Bounds on the charge gap of a C₁₁H₁₁ radical with one pentagon in the Hubbard model

The molecule is C₁₁H₁₁, with the SMILES [CH2]C=C1C=CC(C=C)=C1C=C. Its 11 carbons, numbered in that order, have one π orbital each, and the 11 bonds are 1–2–…–8, 9–10–11, 3–9 and 6–9. The Hamiltonian is H = −t Σ hᵢⱼ + U Σ nᵢ↑nᵢ↓, where hᵢⱼ = Σσ (c†ᵢσ cⱼσ + h.c.) hops along a bond. Here t = 1 and U = 2, so energies are in units of t.

E(N) is the lowest energy of this finite lattice model with N π electrons and any spin. We bound Δ = E(12) + E(10) − 2E(11), the model's ionization energy less its electron affinity.

Bounds are rounded outwards (lower ones down, upper ones up). Differences and percentages come from the printed numbers.

The Hückel levels are −2.3511, −1.5321, −1.3083, −1, −0.3792, −0.3473, 0.6452, 1, 1.2263, 1.8794 and 2.1671, so 11 free electrons leave an open shell, with one in the orbital at −0.3473. Atom by atom, the frontier orbital is (0.46, 0.16, −0.41, −0.30, 0.30, 0.41, −0.16, −0.46, 0, 0, 0) at −0.3473.

energy | N = 10 | N = 11 | N = 12 | second difference
free electrons | −13.1414 | −13.4887 | −13.8360 | 0.0000
least interaction energy | 0 | 0 | 2 | 2
best determinant found (upper bounds) | −8.891 | −8.166 | −7.273 | 0.168
Lanczos vector (upper bounds) | −9.535 | −8.927 | −8.105 | 0.214

The Lanczos vectors have spins 1, 1/2 and 0. To prove Δ > 0, lower bounds on E(10) and E(12) must add up to more than 2×(−8.927) = −17.854. For each N we minimize ⟨H⟩ over moments for which ⟨A†B⟩ is a positive semidefinite matrix and ⟨A†(Σnᵢ − N)⟩ = 0, averaging over the symmetry (1↔8, 2↔7, 3↔6, 4↔5), and verify the dual solution in interval arithmetic. For N = 11 every multiplet has a member with total Sᶻ = ½, so that is fixed too. Rung 0 draws A and B from 1, cᵢσ, nᵢ, nᵢ↑nᵢ↓, cᵢ↑cᵢ↓ and the spins Sᵢ, and each later rung adds a family, all together with adjoints, spin-rotated images and i ↔ j.

rung | added | most moments | seconds | E(10) ≥ | E(11) ≥ | E(12) ≥ | Δ ≥ | Δ ≤
0 | – | 412 | 0.5 | −13.126 | −13.449 | −11.836 | −7.108 | 9.258
1 | nᵢ↓cᵢ↑ on the 11 atoms | 590 | 0.8 | −10.293 | −9.542 | −8.484 | −0.923 | 1.444
2 | Sᶻᵢcⱼ↑ + S⁻ᵢcⱼ↓ on the 11 bonds | 1234 | 3.4 | −9.881 | −9.231 | −8.269 | −0.296 | 0.822
3 | Sᶻᵢcₖ↑ + S⁻ᵢcₖ↓ on the 14 pairs i, k two bonds apart | 2655 | 17 | −9.786 | −9.119 | −8.190 | −0.122 | 0.598
4 | nᵢcⱼ↑ on the 11 bonds | 4030 | 54 | −9.756 | −9.098 | −8.177 | −0.079 | 0.556

No rung decides the sign of Δ, which the trial states put at 0.214. The last brackets on the three energies are 0.221, 0.171 and 0.072 wide, which makes that on Δ 0.635 wide, or 297% of the trial states' |Δ|.

Rung 3 gives these bounds when it is told less about the sector.

rung 3 with | E(10) ≥ | E(11) ≥ | E(12) ≥ | Δ ≥ | Δ ≤
no condition on Sᶻ | −9.786 | −9.157 | −8.190 | −0.122 | 0.674
only ⟨Σnᵢ⟩ = N | −9.786 | −9.157 | −8.190 | −0.122 | 0.674

These are some of the last rung's uncertified moments, with the symmetry-averaged trial states' in brackets.

moment | N = 10 | N = 11 | N = 12
⟨n₁⟩ | 0.903 (0.906) | 0.991 (0.965) | 1.069 (1.067)
⟨n₂⟩ | 0.925 (0.934) | 0.985 (0.967) | 1.029 (1.024)
⟨n₃⟩ | 0.900 (0.900) | 1.006 (0.981) | 1.140 (1.145)
⟨n₄⟩ | 0.914 (0.918) | 1.017 (1.030) | 1.140 (1.146)
⟨n₉⟩ | 0.896 (0.884) | 1.017 (1.072) | 1.143 (1.146)
⟨n₁₀⟩ | 0.922 (0.917) | 0.989 (1.012) | 1.030 (1.025)
⟨n₁₁⟩ | 0.899 (0.885) | 0.998 (1.032) | 1.071 (1.067)
Σ⟨nᵢ↑nᵢ↓⟩ | 1.298 (1.416) | 1.716 (1.831) | 2.412 (2.471)

For other values of U rung 2 gives:

U | E(10) | E(11) | E(12) | Δ ≥ | trial Δ | Δ ≤
1 | [−11.297, −11.133] | [−11.108, −10.983] | [−10.818, −10.766] | −0.149 | 0.067 | 0.317
4 | [−7.971, −7.326] | [−6.608, −6.083] | [−4.193, −3.795] | 0.002 | 1.045 | 2.095
8 | [−6.063, −5.219] | [−3.960, −3.468] | [1.845, 2.466] | 2.718 | 4.183 | 5.167
16 | [−4.680, −3.838] | [−2.095, −1.805] | [11.292, 11.985] | 10.222 | 11.757 | 12.337